Four neutrons in the 0k17/2 shell with a Gaussian force: bounds on the lowest I = 0 level

Four neutrons occupy one j = 17/2 orbit, a finite basis of 18 states. In MeV,
H = −2 n₀ − 0.68 n₂ − 0.35 n₄ − 0.24 n₆ − 0.18 n₈ − 0.14 n₁₀ − 0.11 n₁₂ − 0.09 n₁₄ − 0.07 n₁₆,
where n_J counts the pairs of angular momentum J = 0, 2, …, 16. The pair energies come, scaled and rounded, from an attraction ∝ exp(−r²/μ²) that acts only in even partial waves, with μ = 0.5 in units of the oscillator length. Bound E, the lowest of the three levels with total spin I = 0.

Bounds are rounded outwards (lower ones down, upper ones up), and the certificate's collected terms down. Gaps and percentages come from the printed numbers.

⟨H⟩ depends only on the mean n_J ≥ 0, so minimizing it under any conditions that every state obeys bounds E from below. There are 4·3/2 = 6 pairs, so E ≥ 6·(−2) = −12. Written as a sum over pairs, I² fixes X = 6 n₂ + 20 n₄ + 42 n₆ + 72 n₈ + 110 n₁₀ + 156 n₁₂ + 210 n₁₄ + 272 n₁₆ at I(I + 1) + 4·2·j(j + 1) = 646. These sum rules give −7.4163, at n₀ = 29/8 and n₁₆ = 19/8.

The square of the rank-k multipole operator (k = 2, …, 17) can't be negative. Recoupled into pairs, it is G_k = 4 + 2 Σ R_k(J) n_J ≥ 0, with R_k(J) = −18{17/2 17/2 J; 17/2 17/2 k} (a 6j symbol). With v particles unpaired (the seniority), the quasi-spin Casimir gives n₀ = (4 − v)(16 − v)/36. The levels divide into 1 with v = 0 and 2 with v = 4, so n₀ ≤ 16/9.

Of these 17 inequalities the minimum violates nine. Each step imposes the violated one that raises the bound most. Only the closest runners-up are named, and bounds come from the unrounded minima.
1. G₁₇ ≈ 4 − 2 n₀ − 1.4316 n₂ − 0.6507 n₄ − 0.1839 n₆ − 0.0311 n₈ − 0.003 n₁₀ − 0.0001 n₁₂ − 3×10⁻⁶ n₁₄ − 2×10⁻⁸ n₁₆ is −3.25 there. Imposing G₁₇ ≥ 0 gives E ≥ −4.4637, at n₀ ≈ 1.996, n₁₀ ≈ 2.735 and n₁₆ ≈ 1.269. In its place, n₀ ≤ 16/9 would give −5.0034, G₇ (which was −4.3) would give −5.0557 and G₃ (which was −4.3) would give −5.2888.
2. Imposing n₀ ≤ 16/9 gives E ≥ −4.2497, at n₀ = 16/9, n₂ ≈ 0.263, n₈ ≈ 2.16 and n₁₆ ≈ 1.80. In its place, G₁₅ (which was −0.48) would give −4.4102, G₅ (which was −3.1) would give −4.4543 and G₁₃ (which was −1.9) would give −4.4613.
3. G₁₅ ≈ 4 − 2 n₀ + 0.2848 n₂ + 0.6496 n₄ − 0.6249 n₆ − 0.6388 n₈ − 0.1798 n₁₀ − 0.0196 n₁₂ − 0.0008 n₁₄ − 7×10⁻⁶ n₁₆ is −0.86 there. Imposing G₁₅ ≥ 0 gives E ≥ −4.2214, at n₀ = 16/9, n₂ ≈ 0.302, n₈ ≈ 0.149, n₁₀ ≈ 2.42 and n₁₆ ≈ 1.35. In its place, G₇ (which was −1.7) would give −4.2320.
4. G₁₃ ≈ 4 − 2 n₀ + 0.9582 n₂ − 0.6115 n₄ + 0.2747 n₆ + 0.2067 n₈ − 0.6965 n₁₀ − 0.2793 n₁₂ − 0.0258 n₁₄ − 0.0005 n₁₆ is −0.922 there. Imposing G₁₃ ≥ 0 gives E ≥ −4.2120, at n₀ = 16/9, n₂ ≈ 0.297, n₈ ≈ 0.512, n₁₀ ≈ 1.11, n₁₄ ≈ 2.27 and n₁₆ ≈ 0.0324. In its place, G₅ (which was −2.9) would give −4.2143.
5. G₃ = 4 − (9044 n₀ + 7091 n₂ + 3241 n₄ − 994 n₆ − 3766 n₈ − 3595 n₁₀ − 329 n₁₂ + 3640 n₁₄ + 1904 n₁₆)/4522 is −0.55 there. Imposing G₃ ≥ 0 gives E ≥ −4.2112, at n₀ = 16/9, n₂ = 8/27, n₈ ≈ 0.5694, n₁₀ ≈ 0.8176, n₁₂ ≈ 0.8768, n₁₄ ≈ 1.219 and n₁₆ ≈ 0.4430. In its place, G₉ (which was −1.2) would give −4.2112.
Now all 17 hold. For a certificate, subtract the conditions with rounded multipliers, collect terms, and give all 6 pairs the lowest coefficient:
H ≥ H − 0.3894 G₁₇ − 0.9111 (16/9 − n₀) − 0.06391 G₁₅ − 0.01322 G₁₃ − 0.001396 G₃ − 0.0003077 (X − 646)
≥ −3.29267 − 0.15305 n₀ − 0.15308 n₂ − 0.13520 n₄ − 0.14532 n₆ − 0.15311 n₈ − 0.15311 n₁₀ − 0.15311 n₁₂ − 0.15311 n₁₄ − 0.15310 n₁₆
≥ −3.29267 − 6·0.15311 ≥ −4.2114. The unrounded certificate, which isn't printed, proves the stronger −4.2112.
Leaving out one group at a time, the linear program falls to −5.0034 without the odd-rank G_k, and can spare seniority or the even-rank G_k.

Trial states in this sector bound E from above. The one of seniority 0, with n_J ≈ 1.78, 0.14, 0.25, 0.36, 0.47, 0.58, 0.69, 0.81, 0.92, gives E ≤ −4.2038. One of greatest G₂, with n_J ≈ 0.88, 0.16, 1.40, 1.32, 0.22, 0.01, 0.0004, 0.003, 2.00, gives E ≤ −2.8540. The best I = 0 vector in 126 determinants (20 ms), with n_J ≈ 1.78, 0.14, 0.24, 0.35, 0.47, 0.59, 0.70, 0.81, 0.91, gives E ≤ −4.2039. The best vector's excess of 0.0075 MeV over −4.2114 comes from the certificate's terms (multiplier times value in the unrounded state), led by 0.01791·0.243 for n₄ (58%) and 0.00779·0.354 for n₆ (37%). The other 5% is rounding and smaller terms.

For O of the form a†a†a† (T1) or a†a†a (T2), the three-body terms of O†O + OO† ≥ 0 cancel, which leaves 46 matrix conditions on the n_J, of size ≤ 9. Step 5 violates 21, above all T2 at rank 15/2. That one implies −70 n₀ + 168 n₂ + 115 n₄ + 45 n₆ + 6 n₈ + 16 n₁₀ + 13 n₁₂ + 25 n₁₄ + 26 n₁₆ ≥ 0, where step 5 has −4.8, and this cut alone gives −4.2087. With all 46, a minimum (uncertified) has n_J ≈ 1.78, 0.15, 0.24, 0.34, 0.48, 0.60, 0.71, 0.83, 0.89.
conditions | E ≥ | gap | time
sum rules | −7.4163 | 100% | <1 ms
linear program | −4.2112 | 0.23% | 3 ms
+ T1 | −4.2112 | 0.23% | 30 ms
+ T2 | −4.2041 | 0.0062% | 90 ms
Gaps to the upper bound are shares of the 3.2102 MeV of binding below −0.9937, the mean energy of all states. So −4.2041 ≤ E ≤ −4.2039 MeV, with the lower bound from the T2 row, whose own certificate isn't printed.

Nearby spins have these numbers of levels, two lower bounds and upper bound.
I | levels | linear program | + T1, T2 | E ≤
0 | 3 | −4.22 | −4.21 | −4.20
2 | 5 | −3.09 | −2.95 | −2.87
3 | 2 | −2.17 | −1.96 | −1.49
4 | 7 | −3.06 | −2.93 | −2.55
5 | 4 | −2.14 | −1.93 | −1.49
6 | 8 | −3.02 | −2.89 | −2.44
7 | 5 | −2.09 | −1.89 | −1.41
8 | 9 | −2.97 | −2.84 | −2.38
The ground state lies at or below −4.20. Run on all 27 possible spins, listed or not, the linear program proves that it has I = 0, the least bound among the rest being −3.09 at I = 2.